How a Zeeman field on C2 polarizes the rest of 3-chloropyridine

3-Chloropyridine, C₅H₄ClN, is the planar ring N–CH–C(Cl)–CH–CH–CH, numbered 1 to 6 in that order, with Cl7 on C3. The ring atoms lie on a circle in the yz plane, with z pointing from its centre to N1 and numbers increasing from +z towards +y, and outside bonds are radial. It has N1–C2 = 1.33, C2–C3 = 1.40, C3–C4 = 1.40, C4–C5 = 1.40, C5–C6 = 1.40, C6–N1 = 1.33, C3–Cl7 = 1.74 and C–H = 1.09 Å. Ĥ is the Coulomb Hamiltonian of 8 π electrons (50 more are frozen) in 7 orbitals: π₁² π₂² π₃² π₄² of Hartree–Fock (RHF) in cc-pVDZ, and the 3 virtual π combinations closest to the STO-3G space. Its rounded integrals define a finite-basis problem, not the continuum one. Energies are in Eh, with totals counted from E(RHF) = −705.631 Eh. The Fock levels are π₁ −0.569 (21% on C3), π₂ −0.493 (65% on Cl7), π₃ −0.388 (35% on C4), π₄ −0.347 (24% each on C3 and C6), π₅ 0.196 (35% on C4), π₆ 0.207 (32% on C2) and π₇ 0.429 (18% each on C5 and C6). Percentages are uncertified weights of orbitals on atoms and, below, of vectors in excitations i → a of the RHF determinant (only the largest are listed).

ψ is the lowest of 490 ¹A′ states (in Cs), with energy E₀. Let O_b be the π spin S_z on atom b, in Löwdin-orthogonalized projections of the valence STO-3G functions. Adding −εO_a to Ĥ, where a is C2, changes ⟨O_b⟩ by εR_b to first order. Bound R_b, first when b is Cl7. Bounds are rounded outwards. Widths are taken from the printed bounds; other table entries, intermediate steps and diagnostics use unrounded values.

As an exception, the self-response's ratio to the uncoupled one comes from the printed numbers. Its range is rounded outwards.

R_b = 2⟨f|K⁻¹|g⟩, where K = Ĥ − E₀, and f and g are O_aψ and O_bψ, both triplets. An untimed diagonalization, then verified, supplies ψ and the gap in K ⪰ Δ for each symmetry in which f has a part:
symmetry | states | lowest state | Δ | f consists of | ‖f‖ | ‖g‖ | ⟨f, g⟩
³A′ | 588 | 43% π₄ → π₆ | 0.186 | 26% π₄ → π₆ and 19% π₁ → π₆ | 0.3995 | 0.0985 | −0.0027

For any x and y, with residuals r = f − Kx and s = g − Ky, J = ⟨f, y⟩ + ⟨x, s⟩ is off by ⟨r|K⁻¹|s⟩. As ‖2K⁻¹ − 1/Δ‖ ≤ 1/Δ, R_b lies in 2J + (⟨r, s⟩ ± ‖r‖‖s‖)/Δ (Barnsley–Robinson). With x = y = 0 this is (−0.002704 ± 0.3995×0.09849)/0.186 ≈ [−0.23, 0.20]. Taking x = f/ω, with f's mean excitation energy ω = 0.288, and y likewise, gives −0.0265 + (−0.0003492 ± 0.1772×0.02035)/0.186 ≈ [−0.048, −0.008]. Later rows make J stationary in larger spaces: the span of O_cψ over all atoms c, or excitations of the determinant. Widths are relative to the uncertified R_b = −0.0328.
x and y | dimension | ms | 2J | centre shift | ± | R_b | relative width | R_a
x = y = 0 | 0 | 2 | 0 | −0.015 | 0.212 | [−0.23, 0.20] | 1310% | [0.00, 1.72]
x ∝ f, y ∝ g | 1 | 3 | −0.0265 | −0.0019 | 0.0194 | [−0.048, −0.008] | 122% | [1.11, 1.45]
span of all O_cψ | 6 | 3 | −0.0286 | −0.0056 | 0.0165 | [−0.051, −0.017] | 104% | [1.15, 1.49]
singles | 12 | 5 | −0.023 | −0.02 | 0.13 | [−0.18, 0.09] | 823% | [0.88, 2.34]
up to doubles | 96 | 7 | −0.023 | −0.02 | 0.11 | [−0.16, 0.07] | 701% | [0.99, 2.28]
up to triples | 312 | 11 | −0.0325 | −0.0014 | 0.0098 | [−0.044, −0.024] | 61% | [1.24, 1.38]
up to quadruples | 510 | 20 | −0.03256 | −0.00127 | 0.00442 | [−0.0383, −0.0294] | 27% | [1.257, 1.321]
up to quintuples | 582 | 24 | −0.0328163 | 0.0000073 | 0.0000093 | [−0.032819, −0.032799] | 0.061% | [1.263677, 1.263707]

The 6 vectors made from the correlated ψ give an interval 6.8 times narrower than the 96 excitations of the determinant.

For all atoms, beside the uncertified sum over uncoupled RHF orbitals:
b | bonds from C2 | ⟨f, g⟩ | uncoupled | x ∝ f, y ∝ g | span of all O_cψ | up to quintuples | first of all the trial spaces to fix the sign
C2 | 0 | 0.1596 | 0.363 | [1.11, 1.45] | [1.15, 1.49] | [1.263677, 1.263707] | x ∝ f, y ∝ g
N1 | 1 | −0.0824 | −0.141 | [−0.85, −0.52] | [−0.89, −0.56] | [−0.685589, −0.685569] | x ∝ f, y ∝ g
C3 | 1 | −0.0780 | −0.143 | [−0.86, −0.49] | [−0.88, −0.55] | [−0.678689, −0.678635] | x ∝ f, y ∝ g
C4 | 2 | 0.0163 | 0.002 | [0.12, 0.45] | [0.17, 0.50] | [0.305903, 0.305934] | x ∝ f, y ∝ g
C6 | 2 | 0.0176 | 0.006 | [0.14, 0.48] | [0.19, 0.53] | [0.331578, 0.331607] | x ∝ f, y ∝ g
Cl7 | 2 | −0.0027 | −0.009 | [−0.048, −0.008] | [−0.051, −0.017] | [−0.032819, −0.032799] | x ∝ f, y ∝ g
C5 | 3 | −0.0304 | −0.079 | [−0.64, −0.31] | [−0.70, −0.37] | [−0.504163, −0.504143] | x ∝ f, y ∝ g

Alternation of the sign with the number of bonds provably fails at Cl7. By the best bounds on R_a, the self-response is 3.48 to 3.49 times the uncoupled one.